Two-sided bounds on the three lowest D° levels of charges −2, −1, +3 with masses 2, 1, ∞

Particles 1, 2 and 3 have charges −2, −1, +3 and masses 2, 1, ∞, and move in continuous space. With ħ = 1,
H = p₁²/4 + p₂²/2 − 6/r₁ − 3/r₂ + 2/r₁₂,
where r₁ and r₂ are measured from particle 3.
The D° sector has L = 2 and odd parity. It has no s orbitals, so its continuum starts at E∞ = −9, the 2p energy of the pair (1, 3). Enclose its lowest levels E₁ ≤ E₂ ≤ E₃, relative to the binding energies Bₖ = E∞ − Eₖ.

Bounds and the final ranges are rounded outwards (lower ends down, upper ends up). Gaps, shortfalls and percentages come from the printed numbers, unless stated otherwise.

Dropping the repulsion. Removing the positive term 2/r₁₂ lowers every level and leaves the hydrogenic energies −36/n₁² − 4.5/n₂², of which those with both particles above 2p lie in the continuum. So E₁ ≥ −9.500000 (2p3d), E₂ ≥ −9.281250 (2p4d), E₃ ≥ −9.180000 (2p5d) and E₄ ≥ −9.125000 (2p6d). Particle 1's orbital is named first, and the two are coupled to L = 2. The radial functions begin 2p ∝ r₁ exp(−6r₁), 3d ∝ r₂² exp(−r₂), 4d ∝ r₂²(1 − 0.25r₂) exp(−0.75r₂), 5d ∝ r₂²(1 − 0.4r₂ + 0.0343r₂²) exp(−0.6r₂) and 6d ∝ r₂²(1 − 0.5r₂ + (1/14)r₂² − 0.00298r₂³) exp(−0.5r₂).

Bazley's projection. Part of the repulsion can be put back: summed over the lowest j of these states, Cauchy–Schwarz gives 1/r₁₂ ≥ Σ |m⟩(D⁻¹)ₘₙ⟨n| with Dₘₙ = ⟨m|r₁₂|n⟩. For 2p3d, 2p4d, 2p5d and 2p6d,
D ≈ [3.53, −1.12, −0.439, −0.257; −1.12, 7.02, −2.05, −0.807; −0.439, −2.05, 11.5, −3.17; −0.257, −0.807, −3.17, 17.0],
2D⁻¹ ≈ [0.611, 0.115, 0.0505, 0.0241; 0.115, 0.328, 0.0712, 0.0306; 0.0505, 0.0712, 0.200, 0.0414; 0.0241, 0.0306, 0.0414, 0.127],
whose diagonal keeps 92%, 88%, 84% and 77% of their mean repulsions 0.661, 0.373, 0.239 and 0.166. Adding such a matrix, unrounded, to the j energies and diagonalizing gives the bounds below, for some of the j tried. States left out keep their energies, and are named in brackets where they set a bound.
j | up to | E₁ ≥ | E₂ ≥ | E₃ ≥ | E₄ ≥
1 | 2p3d | −9.281250 (2p4d) | −9.180000 (2p5d) | −9.125000 (2p6d) | −9.091837 (2p7d)
2 | 2p4d | −9.180000 (2p5d) | −9.125000 (2p6d) | −9.091837 (2p7d) | −9.070313 (2p8d)
3 | 2p5d | −9.125000 (2p6d) | −9.091837 (2p7d) | −9.070313 (2p8d) | −9.055556 (2p9d)
4 | 2p6d | −9.091837 (2p7d) | −9.070313 (2p8d) | −9.055976 | −9.055556 (2p9d)
5 | 2p7d | −9.070313 (2p8d) | −9.055979 | −9.055556 (2p9d) | −9.045000 (2p10d)
11 | 2p13d | −9.055979 | −9.031429 | −9.022960 (2p14d) | −9.020092
12 | 2p14d | −9.055979 | −9.031429 | −9.020092 | −9.020000 (2p15d)
13 | 2p15d | −9.055979 | −9.031429 | −9.020092 | −9.017579 (2p16d)
14 | 2p16d | −9.055979 | −9.031429 | −9.020092 | −9.015571 (2p17d)
15 | 2p17d | −9.055979 | −9.031429 | −9.020092 | −9.013942
21 | 2p23d | −9.055979 | −9.031429 | −9.020092 | −9.013942

Temple and Lehmann. Take the bound on E₄, rounded down, as ρ = −9.01395. No level lies between E₃ and ρ, so (H − E₃)(H + 9.01395) ≥ 0. Any ψ with ⟨H⟩ < −9.01395 and variance σ² then gives E₃ ≥ ⟨H⟩ − σ²/(−9.01395 − ⟨H⟩). Temple's bound uses the third Rayleigh–Ritz function, and Lehmann's the function that maximizes the right-hand side, among
ψ = [Aw₂P(Ω) + Aw₁P(Ω − 2)] exp(−6r₁ − 0.2r₂) + [Aw₂P(Ω − 2) + Aw₁P(Ω − 3)] exp(−6r₁ − 1.1r₂) + [Aw₂P(Ω − 1) + Aw₁P(Ω − 2)] exp(−6.9r₁ − 6.9r₂),
where wⱼ = xⱼ + iyⱼ, A = w₁z₂ − z₁w₂, and each P(n) is any polynomial of degree n in r₁, r₂, r₁₂ (absent for n < 0). For φ = Aw₂ exp(−6r₁ − 0.2r₂), with θᵢ the angle at particle i,
Hφ/φ ≈ −9.02 − 2.4/r₂ + 2/r₁₂,
[H, r₁₂]φ/φ ≈ −4/r₁₂ + 3 cos θ₁ + 0.2 cos θ₂ + w₁/(w₂r₁₂),
so a factor 1 + (2/3)r₁₂ cancels φ's pole at r₁₂ = 0. The table gives the Ritz upper bound, that function's variance, the two lower bounds, and the gap from Lehmann to Ritz.
Ω | terms | Ritz | σ² | Temple | Lehmann | gap/B₃ | seconds
1 | 5 | −3.034 | 7.21 | – | – | – | 0.02
2 | 17 | −9.0200 | 2.24e-5 | −9.0238 | −9.0230 | 0.15 | 0.08
3 | 43 | −9.020048 | 4.83e-6 | −9.02085 | −9.02060 | 0.028 | 0.2
4 | 89 | −9.020048 | 7.05e-7 | −9.02017 | −9.020115 | 0.0033 | 0.5
5 | 161 | −9.0200487 | 5.64e-8 | −9.0200580 | −9.0200554 | 3.3e-4 | 2
6 | 265 | −9.02004872 | 4.67e-9 | −9.02004949 | −9.02004911 | 1.9e-5 | 4
Up to Ω = 1 the Ritz value exceeds −9.01395, so no lower bound is given. Interval arithmetic certifies −9.02004911 ≤ E₃ ≤ −9.02004872, and the upper bound gives the scale B₃ ≈ 0.02005.

A certificate of 10 terms:
ψ = (1 − 0.122r₂ + 0.00119r₁₂ + 0.00229r₂² − 0.0000000183r₁r₂ − 0.000131r₂r₁₂ + 0.0000423r₂³ + 0.00000312r₂²r₁₂) Aw₂ exp(−6r₁ − 0.2r₂) + (−0.191r₂ + 0.321r₁₂) Aw₂ exp(−6r₁ − 1.1r₂)
has ⟨H⟩ ≈ −9.019971 and σ² ≈ 4.267e-6. Subtracting 4.267e-6/0.006021 gives E₃ ≥ −9.02068, which is 0.031 B₃ short of the upper bound. Refitting without each term in turn, with unrounded coefficients, multiplies the shortfall by 2.7, 1.8, 1.1, 1.1, 1.0, 1.1, 1.2, 1.1, 1.1, 2.3. With so few terms the bound is still weaker than Bazley's −9.020092.

Lehmann's bound on E₃ at Ω = 4, with other proved values of ρ, each rounded down, and its shortfall from the upper bound −9.02004872:
level that ρ bounds, and how | ρ | E₃ ≥ | shortfall/B₃
E₄, Bazley, j = 12 | −9.02 | −9.0293 | 0.46
E₄, as above | −9.01395 | −9.020115 | 0.0033
Lehmann's method can also skip a level. Bazley gives E₅ ≥ −9.01024, and if (H − E)(H + 9.01024) is negative on a two-dimensional space, then two levels lie in between, so E₃ > E. At Ω = 4 that gives E₃ ≥ −9.020098, and cuts the shortfall from 0.0033 to 0.0025 B₃.

Level 2. The lower bound on E₃, rounded down, now serves as ρ = −9.0201, with
ψ = [Aw₂P(Ω) + Aw₁P(Ω − 2)] exp(−6r₁ − 0.33r₂) + [Aw₂P(Ω − 2) + Aw₁P(Ω − 3)] exp(−6r₁ − 1.4r₂) + [Aw₂P(Ω − 1) + Aw₁P(Ω − 2)] exp(−6.9r₁ − 6.9r₂). Its first term has Hφ/φ ≈ −9.05445 − 2.01/r₂ + 2/r₁₂.
Ω | terms | Ritz | σ² | Temple | Lehmann | gap/B₂ | seconds
1 | 5 | −9.02479 | 5.35e-4 | −9.14 | −9.057 | 1.0 | 0.03
2 | 17 | −9.03066 | 1.64e-4 | −9.047 | −9.0354 | 0.15 | 0.1
3 | 43 | −9.03129 | 3.84e-5 | −9.0348 | −9.03170 | 0.013 | 0.3
4 | 89 | −9.031342 | 4.00e-6 | −9.03170 | −9.031365 | 7.3e-4 | 0.7
5 | 161 | −9.03134477 | 2.08e-7 | −9.031364 | −9.03134573 | 3.1e-5 | 1
6 | 265 | −9.031344870 | 8.42e-9 | −9.03134562 | −9.031344911 | 1.3e-6 | 5
At Ω = 2, by the unrounded values, Lehmann gives up about 7.9e-5 in ⟨H⟩ to cut σ² from 1.64e-4 to 5.03e-5. So −9.031344911 ≤ E₂ ≤ −9.031344870, and the upper bound gives the scale B₂ ≈ 0.03134.

A certificate of 9 terms:
ψ = (1 − 0.019r₂ − 0.017r₁r₂ + 0.017r₁r₁₂ − 0.00047r₂³ + 0.0013r₁r₂² − 0.0013r₁r₂r₁₂) Aw₂ exp(−6r₁ − 0.33r₂) + (−0.48r₂ + 0.53r₁₂) Aw₂ exp(−6r₁ − 1.4r₂)
has ⟨H⟩ ≈ −9.031170 and σ² ≈ 9.04e-6. Subtracting 9.04e-6/0.01107 gives E₂ ≥ −9.03199, which is 0.021 B₂ short of the upper bound. Refitted without each term in turn, the shortfall grows by factors of 8.1, 1.2, 2.7, 2.7, 39, 2.3, 2.3, 1.5, 3.5. With so few terms the bound is still weaker than Bazley's −9.031429.

What mattered for E₂. With the space at Ω = 4 restricted in one way at a time, the unrounded bounds lie this far from the unrounded Ritz value at Ω = 6, in units of B₂:
restriction | terms | Ritz above | Lehmann below
full space | 89 | 8.7e-5 | 6.2e-4
without exp(−6r₁ − 1.4r₂) | 75 | 2.4e-4 | 0.019
without exp(−6.9r₁ − 6.9r₂) | 59 | 9.6e-5 | 8.3e-4
no r₁₂ in P | 46 | 2.6e-4 | 0.054
even powers of r₁₂ in P | 59 | 1.0e-4 | 0.014
P linear in r₁₂ | 72 | 8.7e-5 | 8.9e-4
P quadratic in r₁₂ | 84 | 8.7e-5 | 6.2e-4
only the factor Aw₂ | 65 | 8.8e-5 | 0.0013
exact cusps for each factor and exponential | 51 | 4.1e-4 | 0.056

Level 1. The lower bound on E₂, rounded down, now serves as ρ = −9.0314, with
ψ = [Aw₂P(Ω) + Aw₁P(Ω − 2)] exp(−6r₁ − 0.43r₂) + [Aw₂P(Ω − 2) + Aw₁P(Ω − 3)] exp(−6r₁ − 1.6r₂) + [Aw₂P(Ω − 1) + Aw₁P(Ω − 2)] exp(−6.9r₁ − 6.9r₂). Its first term has Hφ/φ ≈ −9.09245 − 1.71/r₂ + 2/r₁₂.
Ω | terms | Ritz | σ² | Temple | Lehmann | gap/B₁ | seconds
0 | 1 | −9.051 | 5.56e-4 | −9.080 | −9.080 | 0.52 | 0.01
1 | 5 | −9.0554 | 8.23e-5 | −9.0589 | −9.0584 | 0.054 | 0.02
2 | 17 | −9.05575 | 3.10e-5 | −9.0571 | −9.05662 | 0.016 | 0.09
3 | 43 | −9.05577 | 3.91e-6 | −9.05594 | −9.05589 | 0.0022 | 0.2
4 | 89 | −9.05577888 | 1.92e-7 | −9.0557868 | −9.0557838 | 8.8e-5 | 0.6
5 | 161 | −9.055778899 | 6.62e-9 | −9.05577918 | −9.05577907 | 3.1e-6 | 1
6 | 265 | −9.0557788995 | 3.38e-10 | −9.055778914 | −9.0557789076 | 1.5e-7 | 5
So −9.0557789076 ≤ E₁ ≤ −9.0557788995, and the upper bound gives the scale B₁ ≈ 0.05578.

A certificate of 8 terms:
ψ = (1 + 0.19r₂ + 0.007r₁₂ − 0.05r₁r₂ + 0.05r₁r₁₂ + 0.002r₁r₂² − 0.002r₁r₁₂²) Aw₂ exp(−6r₁ − 0.43r₂) + (0.72r₁₂) Aw₂ exp(−6r₁ − 1.6r₂)
has ⟨H⟩ ≈ −9.055376 and σ² ≈ 2.03e-5. Subtracting 2.03e-5/0.023976 gives E₁ ≥ −9.05623, which is 0.0081 B₁ short of the upper bound. Refitted without each term in turn, the shortfall grows by factors of 11, 30, 1.6, 2.6, 2.6, 1.9, 1.9, 3.2. With so few terms the bound is still weaker than Bazley's −9.055979.

Uncertified moments of three trial functions for E₁, where a cusp is the mean logarithmic slope of ψ/A at contact:
function | Ritz, Ω = 2 | Lehmann, Ω = 2 | Ritz, Ω = 6
⟨r₁⟩ | 0.4167 | 0.4167 | 0.4167
⟨r₂⟩ | 10.38 | 10.48 | 10.45
⟨r₁₂⟩ | 10.39 | 10.49 | 10.46
⟨1/r₁₂⟩ | 0.1120 | 0.1103 | 0.1117
cusp in r₁ (Kato's value: −6) | −6.000 | −6.000 | −6.000

Bazley's slack. At j = 21, with an eigenvector of about 0.748 2p4d − 0.530 2p5d − 0.375 2p3d + 0.14 2p6d + …, the bound E₁ ≥ −9.055979 falls short of the best upper bound by 0.0036 B₁. By the unrounded bounds, adding the single state 3p3d recovers 0.59% of the shortfall, 3d3p 9.9%, 3p4d 0.036%, 3d4p 4.3%, 3d4f 51% and 4p3d 0.055%. These gains needn't add, and these states together recover 64%.

What follows. Far out, particle 2 feels −1/r, so B = 0.5/ν² defines an effective quantum number ν. The last 3 columns show how far each lower bound falls short of the best upper one, divided by that level's scale.
k | Bₖ | ν | no repulsion | Bazley | Lehmann
1 | 0.0557788995 to 0.0557789076 | 2.9939 to 2.9940 | 8.0 | 0.0036 | 1.5e-7
2 | 0.031344870 to 0.031344911 | 3.9939 to 3.9940 | 8.0 | 0.0027 | 1.3e-6
3 | 0.02004872 to 0.02004911 | 4.9938 to 4.9940 | 8.0 | 0.0022 | 1.9e-5